Casimir bounds for Fe₆Cu₃ as a tube of 3 stacked triangles

Sites 1, 2, 3, 7, 8, 9 are Fe³⁺ (s = 5/2); sites 4, 5, 6 are Cu²⁺ (s = 1/2). H = Σ J Sᵢ·Sⱼ over 15 bonds (model values, cm⁻¹):
J = 20 on 1–4, 2–5, 3–6, 4–7, 5–8, 6–9
J = 10 on 1–2, 1–3, 2–3, 7–8, 7–9, 8–9
J = −10 on 4–5, 4–6, 5–6
Bound E₀, the lowest of its 373,248 energies, by splitting H into solvable pieces.

Bounds, including those in the coupled state's steps, are rounded outwards (lower ones down, upper ones up). Gaps, the slack and its shares come from the printed numbers.

If H is a sum of pieces, E₀ is at least the sum of their lowest eigenvalues. S(A) sums the spins on the sites A, so S(A)² = Σ s(s+1) + 2Σ Sᵢ·Sⱼ. Two such spins of sizes a and b, coupled to c (written a ⊗ b → c), have S(A)·S(B) = [c(c+1) − a(a+1) − b(b+1)]/2. Images are under the 12 symmetries generated by (2 3)(5 6)(8 9), (1 2)(4 5)(7 8) and (1 7)(2 8)(3 9).

Minimizing each bond, E₀ ≥ −6×10×(5/2)×(5/2 + 1) − 6×20×(1/2)×(5/2 + 1) − 3×10×(1/2)×(1/2) = −742.5. That would need S₁·S(2,3,4) = −2×8.75 − 1.75 = −19.25, below its minimum −16.25.

A star is a site with some of its neighbours. A linear program shares the couplings among stars:
  5 S₁·S(2,3,4) ≥ −5×(5/2)×(11/2 + 1) = −81.25; likewise S₂·S(1,3,5), S₃·S(1,2,6), S₇·S(4,8,9), S₈·S(5,7,9) and S₉·S(6,7,8)
  15 S₄·S(1,7) ≥ −15×(1/2)×(5 + 1) = −45; likewise S₅·S(2,8) and S₆·S(3,9)
  −10 S₄·S₅ ≥ −10×(1/2)×(1/2) = −2.5; likewise S₄·S₆ and S₅·S₆
Pairs in several pieces get their full J: 2×5 = 10 on 1–2; 15 + 5 = 20 on 1–4 (and pairs equivalent by symmetry). So E₀ ≥ −6×81.25 − 3×45 − 3×2.5 = −630. No weights do better: ⟨Sᵢ·Sⱼ⟩ = −7.375 on 1–2, 1–3, 2–3, 7–8, 7–9, 8–9; −1.5 on 1–4, 2–5, 3–6, 4–7, 5–8, 6–9; 0.25 on 4–5, 4–6, 5–6 obeys all such inequalities at this energy. But it makes S(1,2,3)² = 26.25 + 2×(−3×7.375) = −18, below its minimum 0.75.

Adding triangles:
  5 S(1,2,3)² ≥ 5×(1/2)×(3/2) = 3.75; likewise S(7,8,9)²
  20 S₄·S(1,7) ≥ −20×(1/2)×(5 + 1) = −60; likewise S₅·S(2,8) and S₆·S(3,9)
  −10 S₄·S₅ ≥ −10×(1/2)×(1/2) = −2.5; likewise S₄·S₆ and S₅·S₆
Subtract the squares' s(s+1) terms, 30×8.75 = 262.5. So E₀ ≥ 2×3.75 − 3×60 − 3×2.5 − 262.5 = −442.5. Bicliques such as S(1,5)·S(2,4) gain nothing.

S(A)², S(B)² and S(A)·S(B) commute, so mixed pieces are solvable too, bonded or not:
  2.1 S(1…9)² ≥ 2.1×(1/2)×(3/2) = 1.575
  −2.1 S₄·S(2,3,5,6,8,9) + 0.1 S(2,3,5,6,8,9)² is least at 1/2 ⊗ 5 → 11/2: −2.1×2.5 + 0.1×30 = −2.25 [3 images]
  −4.4 S(1,2,3)·S(7,8,9) + 2.55 S(1,2,3)² + 2.55 S(7,8,9)² is least at 1/2 ⊗ 1/2 → 1: −4.4×0.25 + 2.55×0.75 + 2.55×0.75 = 2.725
  −2.8 S₄·S(2,3,5,6) + 0.25 S(2,3,5,6)² is least at 1/2 ⊗ 2 → 5/2: −2.8×1 + 0.25×6 = −1.3 [6 images]
  14.4 S₄·S(1,7) − 0.1 S(1,7)² is least at 1/2 ⊗ 5 → 9/2: 14.4×(−3) − 0.1×30 = −46.2 [3 images]
Pairs in several pieces get their full J: 5.1 + 4.2 + 0.5 + 0.2 = 10 on 1–2; 14.4 + 4.2 + 2×0.5 + 2×0.2 = 20 on 1–4; 4.2 + 0.5 + 0.2 − 2.1 − 2.8 = 0 on 1–5; 4.2 + 2×0.2 − 0.2 − 4.4 = 0 on 1–7; 4.2 + 0.2 − 4.4 = 0 on 1–8; 4.2 + 2×0.5 + 0.2 − 2×2.1 − 4×2.8 = −10 on 4–5 (and pairs equivalent by symmetry). Subtract the squares' s(s+1) terms, 31.5×8.75 + 9.9×0.75 = 283.05. So E₀ ≥ 1.575 − 3×2.25 + 2.725 − 6×1.3 − 3×46.2 − 283.05 = −431.9.

Any state's mean energy bounds E₀ from above. A collinear state with 2, 4, 6, 8 down frustrates 1–3, 4–5, 5–6, 7–9 and gives −4×62.5 − 6×25 − 2.5 + 2×2.5 + 2×62.5 = −272.5. In a coupled state Sᵢ acts as gᵢS(A) (projection theorem), with g = 1 at first. Joining A to B adds the energy K times the product S(A)·S(B), where K = Σ J gᵢgⱼ over the bonds between them:
  Align S(1,7) to 5: g = 1/2.
  Align S(2,8) to 5: g = 1/2.
  Align S(3,9) to 5: g = 1/2.
  S(1,7) with S₄, 5 ⊗ 1/2 → 9/2: product (24.75 − 30 − 0.75)/2 = −3, K = 2×20×(1/2) = 20, energy −60; g scales by (30 − 3)/24.75 = 12/11 and −1/11.
  S(3,9) with S₆, 5 ⊗ 1/2 → 9/2: product (24.75 − 30 − 0.75)/2 = −3, K = 2×20×(1/2) = 20, energy −60; g scales by (30 − 3)/24.75 = 12/11 and −1/11.
  S(1,4,7) with S(3,6,9), 9/2 ⊗ 9/2 → 4: product (20 − 24.75 − 24.75)/2 = −14.75, K = 2×10×(6/11)×(6/11) − 10×(−1/11)×(−1/11) = 710/121, energy < −86.5495; g scales by 1/2 and 1/2.
  S(1,3,4,6,7,9) with S₅, 4 ⊗ 1/2 → 9/2: product (24.75 − 20 − 0.75)/2 = 2, K = −2×10×(−1/22) = 10/11, energy 20/11; g scales by (20 + 2)/24.75 = 8/9 and 1/9.
  S(1,3…7,9) with S(2,8), 9/2 ⊗ 5 → 1/2: product (0.75 − 24.75 − 30)/2 = −27, K = 4×10×(8/33)×(1/2) + 2×20×(1/9)×(1/2) = 700/99, energy −2100/11.
So E₀ ≤ −2×60 − 86.5495 + 20/11 − 2100/11 < −395.64, with S = 1/2.

method | certified E₀ | relative gap to −412.78
15 bonds | ≥ −742.50 | 80%
+ 57 stars | ≥ −630.00 | 53%
+ 3 triangles | ≥ −442.50 | 7.2%
+ 6 bicliques | ≥ −442.50 | 7.2%
14 pieces as above | ≥ −431.90 | 4.6%
best mixed pieces found (0.2 s) | ≥ −431.54 | 4.5%
SDP, ⟨O†O⟩ ≥ 0 for O linear in the spins (6 moments, <0.1 s) | ≥ −558.66 | 35%
SDP, O quadratic (67 moments, <0.1 s) | ≥ −420.28 | 1.8%
collinear | ≤ −272.50 | 34%
coupled | ≤ −395.64 | 4.2%
matrix-product state (80 multiplets kept, S = 1/2, 0.8 s) | ≤ −412.78 | 0

Uncertified ⟨Sᵢ·Sⱼ⟩, averaged over images, in the matrix-product state (coupled state in brackets): −4.04 (−3.64) on 1–2, −1.44 (−1.50) on 1–4, −0.09 (−0.10) on 4–5. The last split's slack, −412.78 + 431.9 = 19.12, divides among its pieces by how far their means in that state (from unrounded correlations) exceed their minima:
piece | mean | minimum | share with images
−4.4 S(1,2,3)·S(7,8,9) + 2.55 S(1,2,3)² + 2.55 S(7,8,9)² | 13.4 | 2.725 | 56%
14.4 S₄·S(1,7) − 0.1 S(1,7)² | −44.3 | −46.2 | 30%
−2.8 S₄·S(2,3,5,6) + 0.25 S(2,3,5,6)² | −0.89 | −1.3 | 13%
−2.1 S₄·S(2,3,5,6,8,9) + 0.1 S(2,3,5,6,8,9)² | −2.15 | −2.25 | 2%
2.1 S(1…9)² | 1.575 | 1.575 | 0%
Rounding makes the shares total 101%.